Weighted cluster bounds for the extended Hubbard model on the Shastry–Sutherland lattice at n = 1

Spin-½ electrons move on an infinite two-dimensional lattice with sites A, B, C and D in each cell. Each cell's bonds, with the far end's cell offset in brackets, are of two types:
  α (sides): A–B, A–C, B–D, C–D, B–A(1,0), D–C(1,0), C–A(0,1), D–B(0,1), with t = 1
  β (dimers): A–D, B–C(1,−1), with t = 1.4
Each site has five bonds.

  H = Σ_bonds [−t T_ij + V q_i q_j] + Σ_sites (U/2) q_i²,

with T_ij = Σ_σ (c†_iσ c_jσ + h.c.) and q_i = n_i − 1. Here V = 1 and U = 12. There is n = 1 electron per site, and e is the ground-state energy per site. How well do clusters of 2 to 8 sites bound e from below?

Bounds are rounded outwards (lower ones down, upper ones up), and levels are rounded down unless marked “about”. Unless stated otherwise, gaps and percentages come from the printed numbers.

Single bonds. Sharing each site's terms equally among its bonds writes H as a sum of two-site operators h.
  α, 8 per cell: h = −T_12 + q_1 q_2 + 1.2(q_1² + q_2²). Its covalent and even ionic singlets form [[0, −2], [−2, 1.4]]. With N = 0 to 4 electrons the lowest levels are 3.4, 0.2, 0.7 − 0.1√449 ≥ −1.4190, 0.2 and 3.4.
  β, 2 per cell: h = −1.4 T_12 + q_1 q_2 + 1.2(q_1² + q_2²). Its covalent and even ionic singlets form [[0, −2.8], [−2.8, 1.4]]. The levels are 3.4, −0.2, 0.7 − 0.7√17 ≥ −2.1862, −0.2 and 3.4.
The minima add, so e ≥ [8 × (−1.419) + 2 × (−2.1862)]/4 = −3.9311.

Upper bounds come from trial states. Uncorrelated sites, filled at random so as to minimize just the on-site terms, have energy 0. A Hartree–Fock state in a tripled cell (local spins up to 0.46, hardly any net spin) gives e ≤ −0.3944. Separate strips holding 13/15 of the bonds, in matrix-product states of bond dimension 120, give e ≤ −0.4892. A gap is the distance from a lower bound to −0.4892, relative to the energy 0.4892 gained over the uncorrelated sites.

Anderson's clusters. Averaging a ground state over the lattice's symmetries keeps its energy and gives equivalent terms equal means. All sites are equivalent. So if a cluster operator h has the same total coefficient, for each type of term, as one cell of H − μ Σ q_i, then 4e = ⟨h⟩, which is at least the lowest level λ of h over all sectors of particle number and Sᶻ. Each bound has its own best μ, and a cluster's means refer to a mixture of the lowest states of h with the right density. The table gives the lower bound on e when each total is shared equally, and when the shares are optimized. Sites are named by position, so B10 is site B of cell (1,0).
row | sites | shape | bonds | largest sector | equal weights | optimized | gap | seconds
(a) | A00 B00 D00 | triangle | 2α 1β | 9 | −1.5024 | −1.3088 | 168% | <0.1
(b) | A00 B00 C00 D00 | two triangles | 4α 1β | 36 | −1.0515 | −0.9327 | 91% | <0.1
(c) | A00 B00 D00 B01 C10 | two triangles | 4α 2β | 100 | −1.2600 | −0.9260 | 89% | 0.2
(d) | A00 B00 C00 D00 B01 | two triangles, one dangling site | 5α 1β | 100 | −1.1517 | −0.7973 | 63% | 0.2
(e) | A00 B00 C00 D00 B01 C10 | three triangles | 6α 2β | 400 | −0.9865 | −0.7044 | 44% | 0.5
(f) | A01 B01 D01 B02 C10 A11 C11 | three triangles, 4-ring | 7α 3β | 1225 | −0.9997 | −0.8148 | 67% | 2
(g) | B01 C10 A11 B11 C11 D11 B12 | three triangles, one dangling site | 7α 2β | 1225 | −1.0729 | −0.6872 | 40% | 1
(h) | A01 B01 D01 B02 C10 A11 C11 D11 | four triangles, 4-ring | 8α 4β | 4900 | −1.0110 | −0.7674 | 57% | 9
(i) | B01 C10 A11 B11 C11 D11 B12 C21 | four triangles | 8α 3β | 4900 | −0.9370 | −0.6536 | 34% | 4
With equal weights (c), (d), (f), (g) and (h) each lose to some smaller cluster. Optimized, (b) with 4 sites beats every equal-weight row. At equal size, optimized (g) beats (f) and (i) beats (h) despite having fewer bonds.

Number the sites as listed, from 1. Row (a) has bonds α 12 23, β 13. Its optimized weights, at μ = 0.31, round to
  h = −8(T_12 + T_23)/2 − 2.8 T_13 + 7.91(q_1² + q_3²)/2 + 16.09 q_2² + 8(q_1 q_2 + q_2 q_3)/2 + 2 q_1 q_3 + 0.23(q_1 + q_3)/2 − 1.47 q_2.
With 0, 1, 2, … electrons the lowest levels are about 35.24, 7.55, −5.17, −5.235, −0.80, 8.28, 32.76. The proved minimum gives e ≥ −5.2352/4 = −1.3088.

Row (d) has bonds α 12 13 24 34 45, β 14. Its optimized weights, at μ = 0.46, round to
  h = −2.99(T_12 + T_13)/2 − 4.23(T_24 + T_34)/2 − 0.78 T_45 − 2.8 T_14 + 4.27 q_1² + 3.53(q_2² + q_3²)/2 + 15.28 q_4² + 0.92 q_5² − 5.62(q_1 q_2 + q_1 q_3)/2 + 6.39(q_2 q_4 + q_3 q_4)/2 + 7.23 q_4 q_5 + 2 q_1 q_4 − 0.69 q_1 − 1.01(q_2 + q_3)/2 − 0.45 q_4 + 0.31 q_5.
The levels are about 35.84, 3.86, −3.181, −2.59, −3.185, −3.190, −3.192, −3.03, −3.04, 1.16, 32.16. The proved minimum gives e ≥ −3.1924/4 = −0.7981. A separate certificate, not shown, has less rounded coefficients, and its own minimum over all particle numbers gives −0.7973.

Row (e) has bonds α 12 13 24 34 45 46, β 14 56. Its optimized weights, at μ = 0.46, round to
  h = −2.27(T_12 + T_13)/2 − 3.84(T_24 + T_34)/2 − 1.89(T_45 + T_46)/2 − 2.46 T_14 − 0.34 T_56 + 3.58 q_1² + 2.71(q_2² + q_3²)/2 + 15.03 q_4² + 2.68(q_5² + q_6²)/2 − 6.24(q_1 q_2 + q_1 q_3)/2 + 3.16(q_2 q_4 + q_3 q_4)/2 + 11.08(q_4 q_5 + q_4 q_6)/2 + 1.68 q_1 q_4 + 0.32 q_5 q_6 − 0.83 q_1 − 0.15(q_2 + q_3)/2 − 0.78 q_4 − 0.08(q_5 + q_6)/2.
The levels are about 35.84, 3.60, −2.809, −2.58, −2.819, −2.798, −2.818, −2.59, −2.21, −2.72, −2.809, 1.51, 32.16. The proved minimum gives e ≥ −2.8189/4 ≥ −0.7048. A separate certificate with less rounded coefficients gives −0.7044.

Row (i) has bonds α 13 23 34 35 46 56 67 68, β 12 36 78. In its certificate, at μ = 0.63, h is the sum over rows of the coefficient times the average of the operators.
operators | equal share | mean at equal shares (uncertified) | optimized coefficient, rounded
T_ij on α bonds, total −8:
  T_13, T_23, T_67, T_68 | 1/2 | 0.34 | −2.54
  T_34, T_35, T_46, T_56 | 1/2 | 0.73 | −5.46
T_ij on β bonds, total −2.8:
  T_12, T_78 | 2/3 | 1.13 | −0.34
  T_36 | 1/3 | 0.04 | −2.46
q_i², total 24:
  q_1², q_2², q_7², q_8² | 1/2 | 0.12 | 1.95
  q_3², q_6² | 1/4 | 0.16 | 19.31
  q_4², q_5² | 1/4 | 0.12 | 2.74
q_i q_j on α bonds, total 8:
  q_1 q_3, q_2 q_3, q_6 q_7, q_6 q_8 | 1/2 | −0.03 | 8.77
  q_3 q_4, q_3 q_5, q_4 q_6, q_5 q_6 | 1/2 | −0.05 | −0.77
q_i q_j on β bonds, total 2:
  q_1 q_2, q_7 q_8 | 2/3 | −0.09 | −0.52
  q_3 q_6 | 1/3 | −0.002 | 2.52
q_i, total −2.52:
  q_1, q_2, q_7, q_8 | 1/2 | −0.02 | −0.35
  q_3, q_6 | 1/4 | 0.06 | −1.93
  q_4, q_5 | 1/4 | −0.02 | −0.24
The levels are about 36.52, 16.48, 2.40, 0.34, −1.15, −1.72, −2.19, −2.55, −2.615, −2.53, −2.33, −2.05, −1.81, −0.12, 1.85, 13.76, 31.48. The proved minimum gives e ≥ −2.6152/4 = −0.6538. A separate certificate with less rounded coefficients gives −0.6536. Equal weights let ⟨T_12⟩ exceed ⟨T_36⟩ by 1.09, and the optimum brings both to about 0.70.

Reweighting (i) gains 0.2834, or 63% of its gap at equal weights. By the unrounded bounds of separate runs, reweighting only q_i² gives 14% of that gain, only T_ij gives 14%, only q_i q_j gives 8% and only q_i gives 4%. Reweighting all but q_i² gives 16%, all but T_ij gives 72%, all but q_i q_j gives 94% and all but q_i gives 99%.

The gap 0.1644 of (i) splits among the terms of H by the difference of their uncertified means:
term | coefficient per site | mean in the bound | in the best trial state | part of the gap
T_ij on α bonds | −2 | 0.4561 | 0.1546 | 0.603
T_ij on β bonds | −0.7 | 0.7046 | 0.9097 | −0.144
q_i² | 6 | 0.1365 | 0.0827 | −0.323
q_i q_j on α bonds | 2 | −0.0221 | −0.0063 | 0.032
q_i q_j on β bonds | 0.5 | −0.0461 | −0.0537 | −0.004

Result: −0.6536 ≤ e ≤ −0.4892, a gap of 34%. The lower bound comes from the separate certificate for row (i). The best mean-field energy found, −0.3944, is too high by 0.0948 to 0.2592.